How much do the electrons of Cm¹⁰⁺ repel?

The curium ion Cm¹⁰⁺ has 86 electrons and a fixed nucleus, with H = Σᵢ(−½∇ᵢ² − 96/rᵢ) + W (continuum, nonrelativistic, atomic units), where W sums 1/rᵢⱼ over 3655 pairs. Bound ⟨W⟩ and ⟨Σ1/rᵢ⟩ in an exact ground state, of energy E.

Bounds are rounded outwards (lower ones down, upper ones up). The gap and percentages come from the printed numbers.

The Hartree–Fock determinant [Xe] 4f¹⁴ 5d¹⁰ 5f⁶ 6s² ⁷F gives E ≤ −28368. So for any number t, a lower bound L on H + tW gives, in the ground state, t⟨W⟩ ≥ L − E ≥ L + 28368. Smearing the 86 electrons to Gaussians of width s lowers their repulsion, and their difference from a screening charge (charges q shaped like exp(−r²/a²)) has a positive Coulomb energy. Dropping that square gives Onsager's inequality W ≥ Σᵢu(rᵢ) − D, with u(r) = maxₛ[Σq erf(r/√(a² + s²))/r − 1/(√(2π)s)] and D = ΣΣqq′/√(π(a² + a′²)). That leaves independent electrons, whose lowest levels we add up. At t = 0, (q, a) = (3.4, 0.021), (14, 0.076), (35.2, 0.23), (32.6, 0.66) gives D ≤ 10418.70 (the unrounded sum of self-energies near 220, 1029, 2149, 642 and cross terms near 681, 585, 189, 2296, 775, 1853). At a few radii, with one term for each Gaussian and the smeared electron's self-energy last, adding the terms as rounded:

r | best s | u(r) | screened charge 96 − ru
0.01 | 0.011 | 153 + 205 + 172 + 56 − 36 = 550 | 90.5
0.03 | 0.016 | 101 + 194 + 171 + 56 − 25 = 497 | 81.1
0.1 | 0.035 | 34.0 + 127.3 + 160.8 + 55.2 − 11.4 = 365.9 | 59.4
0.3 | 0.082 | 11.3 + 46.7 + 107.7 + 51.8 − 4.9 = 212.6 | 32.2
1 | 0.30 | 3.40 + 14.00 + 35.19 + 30.93 − 1.33 = 82.19 | 13.8
3 | 1.2 | 1.13 + 4.66 + 11.73 + 10.85 − 0.33 = 28.04 | 11.9

Lower bounds on the filled levels of −½∇² − 96/r + u are 1s² −4073.90, 2s² −724.19, 2p⁶ −704.09, 3s² −191.94, 3p⁶ −181.53, 3d¹⁰ −161.52, 4s² −54.97, 4p⁶ −49.97, 4d¹⁰ −40.47, 4f¹⁴ −27.20, 5s² −16.98, 5p⁶ −14.92, 5d¹⁰ −11.21, 6s² −6.95, 5f⁶ −6.70, so E ≥ −18393.92 − 10418.70 ≥ −28813. That gap, 445 or 1.6% of the upper bound's size, gets divided by t, so t can't be small, while a large t distorts the atom.

The ground state's kinetic energy is |E| (virial theorem), so rescaling it gives the sharper 2|E| − t⟨W⟩ ≤ 2√(|E||L|). As |E| − √(|E||L|) grows with |E| here, 28368 may stand for |E|. The table shows both versions.

t | L | ⟨W⟩, plain | ⟨W⟩, rescaled
−1 | −41657 | ≤ 13289 | ≤ 12017
−0.95 | −40886 | ≤ 13177 | ≤ 11977
−0.7 | −37228 | ≤ 12658 | ≤ 11799
−0.5 | −34540 | ≤ 12344 | ≤ 11737
−0.3 | −32072 | ≤ 12347 | ≤ 11968
−0.2 | −30924 | ≤ 12780 | ≤ 12505
−0.1 | −29837 | ≤ 14690 | ≤ 14505
0.07 | −28142 | ≥ 3228 | ≥ 3235
0.15 | −27420 | ≥ 6320 | ≥ 6373
0.2 | −26994 | ≥ 6870 | ≥ 6955
0.3 | −26207 | ≥ 7203 | ≥ 7346
0.5 | −24905 | ≥ 6926 | ≥ 7151
0.7 | −23861 | ≥ 6438 | ≥ 6716

At t = −0.5, with u and D multiplied by 0.5, (q, a) = (2.5, 0.018), (10.5, 0.058), (31.9, 0.16), (40.8, 0.38) gives 0.5D ≤ 6785.59 (the unrounded sum of self-energies near 69.3, 379, 1269, 874 and cross terms near 244, 279, 151, 1110, 629, 1781) and, per electron, the lower bounds 1s² −4300.10, 2s² −902.00, 2p⁶ −890.66, 3s² −323.13, 3p⁶ −316.68, 3d¹⁰ −304.35, 4s² −149.86, 4p⁶ −146.25, 4d¹⁰ −139.37, 4f¹⁴ −129.76, 5s² −83.93, 5p⁶ −81.96, 5d¹⁰ −78.25, 5f⁸ −73.22, so H + tW ≥ −27753.44 − 6785.59 ≥ −34540. Hence ⟨W⟩ ≤ 2(28368 − √(28368 × 34540))/(−0.5) ≤ 11737.

At t = 0.3, with u and D multiplied by 1.3, (q, a) = (4.3, 0.024), (17, 0.093), (36.3, 0.31), (17.5, 1.1) gives 1.3D ≤ 10320.83 (the unrounded sum of self-energies near 400, 1612, 2204, 144 and cross terms near 1116, 736, 100, 2797, 395, 815) and, per electron, the lower bounds 1s² −3984.97, 2s² −661.46, 2p⁶ −636.64, 3s² −152.55, 3p⁶ −140.44, 3d¹⁰ −117.34, 4s² −30.98, 4p⁶ −25.81, 4d¹⁰ −16.24, 5s² −4.09, 4f¹⁴ −3.54, 5p⁶ −2.46, 18 at the edge of the continuum −0.01, so H + tW ≥ −15885.74 − 10320.83 ≥ −26207. Hence ⟨W⟩ ≥ 2(28368 − √(28368 × 26207))/0.3 ≥ 7346.

So 7346 ≤ ⟨W⟩ ≤ 11737, around the determinant's 10122. The width is 43% of that value and 9.9 times the energy gap, and rescaling removed 15% of the plain interval. The virial theorem also gives 96⟨Σ1/rᵢ⟩ = ⟨W⟩ + 2|E|, so ⟨Σ1/rᵢ⟩ is between (7346 + 56736)/96 ≥ 667 and (11737 + 57626)/96 ≤ 723. The determinant has 2 × 95.4 + 2 × 22.7 + 6 × 22.7 + 2 × 9.0 + 6 × 8.9 + 10 × 8.9 + 2 × 4.1 + 6 × 4.0 + 10 × 3.9 + 14 × 3.7 + 2 × 1.9 + 6 × 1.8 + 10 × 1.6 + 6 × 1.3 + 2 × 0.9 ≈ 696, subshell by subshell. The ratio of repulsion to nuclear attraction, ⟨W⟩/(⟨W⟩ + 2|E|), lies between 0.113 and 0.172.